Moment hierarchy for the spin-1/2 XXZ model on the rhombus-decorated triangular lattice, Δ = 0.5

Spins 1/2 with Pauli matrices X, Y, Z sit on the infinite triangular lattice with every bond replaced by two paths of two bonds. Its 2D cell has seven sites (A, B1 to B6), and B1(1,−1) is B1 shifted by (1,−1) cells. Each cell's twelve bonds are equivalent, with J = 1: A–B1, A–B1(1,−1), A–B2, A–B2(0,−1), A–B3, A–B3(−1,0), A–B4, A–B4(−1,1), A–B5, A–B5(0,1), A–B6, A–B6(1,0).
H = Σ J (XᵢXⱼ + YᵢYⱼ + Δ ZᵢZⱼ) counts each bond once, with Δ = 0.5. Bound the ground-state energy per site, e.

Bounds and proved ranges are rounded outwards (lower ends down, upper ends up). Gaps and percentages come from the printed numbers.

Let t be the mean of ⟨XX + YY⟩ over the bonds and z that of ⟨ZZ⟩ over the bonds. Then e = (12/7)t + (6/7)z. Averaged over spin rotations about z, a bond has ⟨XX⟩ = ⟨YY⟩ = t/2. Squares give a first bound. Products are symmetrized, so that anticommuting strings cancel, and a string outside H is bounded by ±1.
Call A site 0 and B1, B2, B3, B4, B5, B6, B2(0,−1), B3(−1,0), B5(0,1), B6(1,0), B1(1,−1), B4(−1,1) sites 1 to 12, with T₁ = X₀X₁+X₀X₂+X₀X₃+X₀X₄+X₀X₅+X₀X₆+X₀X₇+X₀X₈+X₀X₉+X₀X₁₀+X₀X₁₁+X₀X₁₂+Y₀Y₁+Y₀Y₂+Y₀Y₃+Y₀Y₄+Y₀Y₅+Y₀Y₆+Y₀Y₇+Y₀Y₈+Y₀Y₉+Y₀Y₁₀+Y₀Y₁₁+Y₀Y₁₂ and T₂ = Z₀Z₁+Z₀Z₂+Z₀Z₃+Z₀Z₄+Z₀Z₅+Z₀Z₆+Z₀Z₇+Z₀Z₈+Z₀Z₉+Z₀Z₁₀+Z₀Z₁₁+Z₀Z₁₂. For V = 18.9 + T₁ + 0.54 T₂,
  0 ≤ V² = 357.21 + 37.8 T₁ + 20.412 T₂ + T₁² + 1.08 T₁T₂ + 0.2916 T₂².
On average T₁ = 12t, T₂ = 12z, T₁² ≤ 288 − 24z, T₁T₂ = −12t and T₂² ≤ 144, so 440.64 t + 220.944 z ≥ −687.2004.
Multiplying by 0.003879 gives e ≥ −2.66566 + R, with the remainder R = 0.00505 t + 0.00011 z (rounded away from zero). Since t ≥ −2 and z ≥ −1, R ≥ −0.01021. So e ≥ −2.6759.

Any state bounds e from above. These repeat a unit along the given cell vectors, perhaps with commuting or disjoint gates on top, so that interval arithmetic can evaluate them on the infinite lattice.
optimized unit | repeated by | e ≤
seven unentangled spins | (1,0) (0,1) | −1.7142
seven spins with 12 commuting gates exp(−iθSᶻSᶻ), one a bond, in local axes | (1,0) (0,1) | −1.8706
one 16-site, one 11-site and one 1-site cluster | (2,−2) (1,1) | −1.8110
one 16-site, one 11-site and one 1-site cluster joined by four 4-site gates | (2,−2) (1,1) | −1.8469

The matrix ⟨P†Q⟩ over any list of operators is positive semidefinite in every state. A ground state averaged over symmetries keeps its energy, so entries can be equated under translations and 24 point operations, and many vanish or coincide by spin symmetries and time reversal. Optimizing over the remaining entries, or moments, is a semidefinite program, whose dual certificate is verified in interval arithmetic. Lists are centred on A and B1, with 1 included, and reach is the sum of an operator's sites' distances from the centre, in bonds. For example, with A, B1, B2, B3 as sites 0 to 3, the matrix's real part includes
P \ Q | X₀ | X₁ | X₂ | iZ₀Y₂ | iZ₀Y₃
X₀ | 1 | (1/2)t | (1/2)t | (1/2)t | (1/2)t
X₁ | (1/2)t | 1 | ⟨X₁X₂⟩ | 0 | 0
X₂ | (1/2)t | ⟨X₁X₂⟩ | 1 | −z | 0
iZ₀Y₂ | (1/2)t | 0 | −z | 1 | ⟨X₁X₂⟩
iZ₀Y₃ | (1/2)t | 0 | 0 | ⟨X₁X₂⟩ | 1

rung | operators added (how many at each centre) | moments | e ≥ | relative gap to −1.8706 | uncertified t, z | seconds
1 | X, Y, Z to reach 1 (39+9); H's own bond strings to reach 1 (36+6) | 18 | −2.0494 | 9.6% | −1.01, −0.36 | <0.1
2 | X, Y, Z to reach 3 (201+96) | 104 | −2.0494 | 9.6% | −1.01, −0.36 | 0.1
3 | other Pauli strings on bonds to reach 3 (144+144) | 263 | −1.9966 | 6.7% | −1.04, −0.25 | 0.4
4 | products of spins two steps apart to reach 2 (648+198) | 1349 | −1.8897 | 1.0% | −1.05, −0.10 | 5
5 | X, Y, Z to reach 6 (543+606); H's own bond strings to reach 5 (252+132); other Pauli strings on bonds to reach 5 (504+264) | 4288 | −1.8841 | 0.72% | −1.05, −0.10 | 54

Starting from rung 4's −1.8897, each group of operators is either dropped or extended by one shell, and the extensions' gains were used to choose rung 5:
operators | e ≥ if dropped | next reach (how many) | moments | e ≥ if extended
X, Y, Z | −1.8991 | 4 (237+276) | 1415 | −1.8861
H's own bond strings | −1.8897 | 3 (72+72) | 1834 | −1.8897
other Pauli strings on bonds | −1.8920 | 5 (504+264) | 2549 | −1.8876
products of spins two steps apart | −1.9966 | not run | – | –
Dropping products of spins two steps apart costs most, 0.1069 or 560% of that rung's gap. Of the extensions that were run, that of X, Y, Z gains most, 0.0036 or 19% of that rung's gap. Adding other Pauli strings on bonds gained 0.0528 at first, but only 0.0023 of that is lost by dropping them now.

Rung 5 raises the −2.6759 worked out above to −1.8841, with a separate certificate that isn't printed. So −1.8841 ≤ e ≤ −1.8706, which is 0.1564 to 0.1699 below the unentangled state's −1.7142. Quantum Monte Carlo on 1008 sites at temperature 1/10 gives an uncertified −1.8790 ± 0.0005, 38% of the way from the lower bound to the upper. Minimizing and maximizing a mean under rung 4 and e ≤ −1.8706 bounds it too.
symmetry-averaged mean | rung 5, uncertified | best trial state | proved range
t | −1.047 | −1.035 | −1.058 to −1.023
z | −0.104 | −0.113 | −0.136 to −0.070
XX on A–A(1,0) (2 steps) | 0.422 | not run | 0.354 to 0.484
XX on A–B1(1,0) (3 steps) | −0.451 | not run | −0.505 to −0.388
XX on A–B1(−1,0) (3 steps) | −0.446 | not run | −0.502 to −0.386
XX on A–A(1,1) (4 steps) | 0.406 | not run | 0.269 to 0.528
XX on A–A(2,0) (4 steps) | 0.405 | not run | not run

At other values of Δ, rung 4 and a state with commuting gates, its repeating unit and angles chosen afresh for each row, give these bounds, beside the rung's uncertified means:
Δ | e ≥ | e ≤ | relative gap | t | z | XX on A–A(1,0)
−0.1 | −1.7988 | −1.7730 | 1.5% | −1.06 | −0.08 | 0.47
0.1 | −1.8264 | −1.8011 | 1.4% | −1.06 | −0.08 | 0.45
0.3 | −1.8567 | −1.8338 | 1.2% | −1.06 | −0.09 | 0.44
0.7 | −1.9258 | −1.9108 | 0.79% | −1.05 | −0.11 | 0.41
0.9 | −1.9654 | −1.9540 | 0.58% | −1.04 | −0.12 | 0.40
1.3 | −2.4423 | −2.4369 | 0.22% | −0.24 | −0.91 | 0.02